The lowest band of a two-dimensional electron in a reversing magnetic field

H = −∂²/∂x² + (−i∂/∂y − A(x))² acts in the continuum plane. The field B = A′ is −1 for x < 0, −0.5 for 0 < x < 1, 0.5 for 1 < x < 3 and 1 for x > 3, and A(0) = 0. Enclose E, the bottom of the spectrum.

Bounds are rounded outwards (lower ones down, upper ones up), and the least values of G and the parabolas' minima are rounded down. Gaps come from the printed numbers.

Here A = −x, −½x, ½x − 1 and x − 2.5 in turn. For ψ = e^(iky)f(x), the potential for f is (A − k)², with lowest level E(k). The commutator of the two velocities gives H ≥ B ≥ −1. Dropping the field altogether gives 0.

From above, take f = 27 + 12x − 4x² on −1.5 < x < 4.5, and 0 elsewhere.
x | ∫f² | ∫f′² | ∫Af² | ∫A²f²
−1.5 to 0 | 4293/10 | 504 | 7047/40 | 31347/280
0 to 1 | 5041/5 | 208/3 | −16379/60 | 13191/140
1 to 3 | 11402/5 | 224/3 | −1304/15 | 37571/210
3 to 4.5 | 4293/10 | 504 | 15633/40 | 110727/280
The best k is ⟨A⟩ ≈ 0.0499, with energy 0.2778 + 0.1882 − 0.0025, so E ≤ 0.464.

At k = 0, for any continuous F, expanding ∫(f′ + Ff)² ≥ 0 bounds E(k) by the least of G = F′ − F² + A².
x | F | G | least
below −0.5 | −0.4 + 0.8x | 0.64 + 0.64x + 0.36x² | 0.355
−0.5 to −0.25 | −0.44 + 0.72x | 0.5264 + 0.6336x + 0.4816x² | 0.330
−0.25 to 0 | −0.45 + 0.68x | 0.4775 + 0.612x + 0.5376x² | 0.358
0 to 0.25 | −0.45 + 0.56x | 0.3575 + 0.504x − 0.0636x² | 0.357
0.25 to 0.5 | −0.42 + 0.44x | 0.2636 + 0.3696x + 0.0564x² | 0.359
0.5 to 0.75 | −0.36 + 0.32x | 0.1904 + 0.2304x + 0.1476x² | 0.342
0.75 to 1 | −0.27 + 0.2x | 0.1271 + 0.108x + 0.21x² | 0.326
1 to 1.25 | −0.27 + 0.2x | 1.1271 − 0.892x + 0.21x² | 0.340
1.25 to 1.5 | −0.37 + 0.28x | 1.1431 − 0.7928x + 0.1716x² | 0.340
1.5 to 1.75 | −0.49 + 0.36x | 1.1199 − 0.6472x + 0.1204x² | 0.356
1.75 to 2 | −0.56 + 0.4x | 1.0864 − 0.552x + 0.09x² | 0.342
2 to 2.25 | −0.64 + 0.44x | 1.0304 − 0.4368x + 0.0564x² | 0.333
2.25 to 2.5 | −0.73 + 0.48x | 0.9471 − 0.2992x + 0.0196x² | 0.321
2.5 to 2.75 | −0.93 + 0.56x | 0.6951 + 0.0416x − 0.0636x² | 0.328
2.75 to 3 | −1.26 + 0.68x | 0.0924 + 0.7136x − 0.2124x² | 0.321
above 3 | −1.62 + 0.8x | 4.4256 − 2.408x + 0.36x² | 0.398
So E(0) ≥ 0.321, against an uncertified estimate of 0.387.

Outside −3 ≤ k ≤ 3, |A − k| ≥ 2.5 for 0 ≤ x ≤ 3. Any zero of A − k then has 2.5 magnetic lengths of uniform field on each side. Cut out with Neumann ends, that oscillator starts above 0.98|B|, and the potential is higher everywhere else, so E(k) ≥ 0.98. In between, E(k) − k² is a minimum of functions linear in k, so it's concave and lies above its chords. Fine step potentials bound E(k) at each node:
k | E(k) ≥ | parabola below E back to the last node (rounded) | its minimum
−3 | 8.258 | – | –
−0.6 | 0.653 | k² + 0.4313k + 0.5518 | 0.653 at −0.6
−0.1 | 0.392 | k² + 0.1780k + 0.3998 | 0.392 at −0.1
0 | 0.387 | k² + 0.0500k + 0.3870 | 0.386 at −0.03
0.3 | 0.450 | k² − 0.0900k + 0.3870 | 0.384 at 0.05
1 | 0.810 | k² − 0.7857k + 0.5957 | 0.441 at 0.39
2 | 0.989 | k² − 2.8210k + 2.6310 | 0.641 at 1.41
3 | 0.999 | k² − 4.9900k + 6.9690 | 0.743 at 2.50
The weakest stretch, 0 to 0.3, gives E ≥ 0.384.

Finite elements at k = −0.014 give E ≤ 0.387096. Adding nodes where the bound is weakest, with each E(k) bounded to five places:
nodes | weakest k | lower | gap/max abs(B) | seconds
2 | 0.60 | −4.8 | 5.2 | 1
4 | 1.95 | −0.10 | 0.49 | 2
7 | −0.08 | 0.3810 | 0.0061 | 3
10 | −0.03 | 0.387039 | 5.7e-5 | 3
With 10 nodes, the parabolas stay above the unrounded upper bound outside [−0.1, 0], so any minimizing k lies there.

At k = −0.014, ⟨x⟩ ≈ 1.25, ⟨(A − k)²⟩ ≈ 0.156 and E″ ≈ 1.4, and the regions hold 0.1285, 0.2826, 0.5401 and 0.0488 of the state (uncertified). The band dips at least 0.612 below the bulk Landau level 1.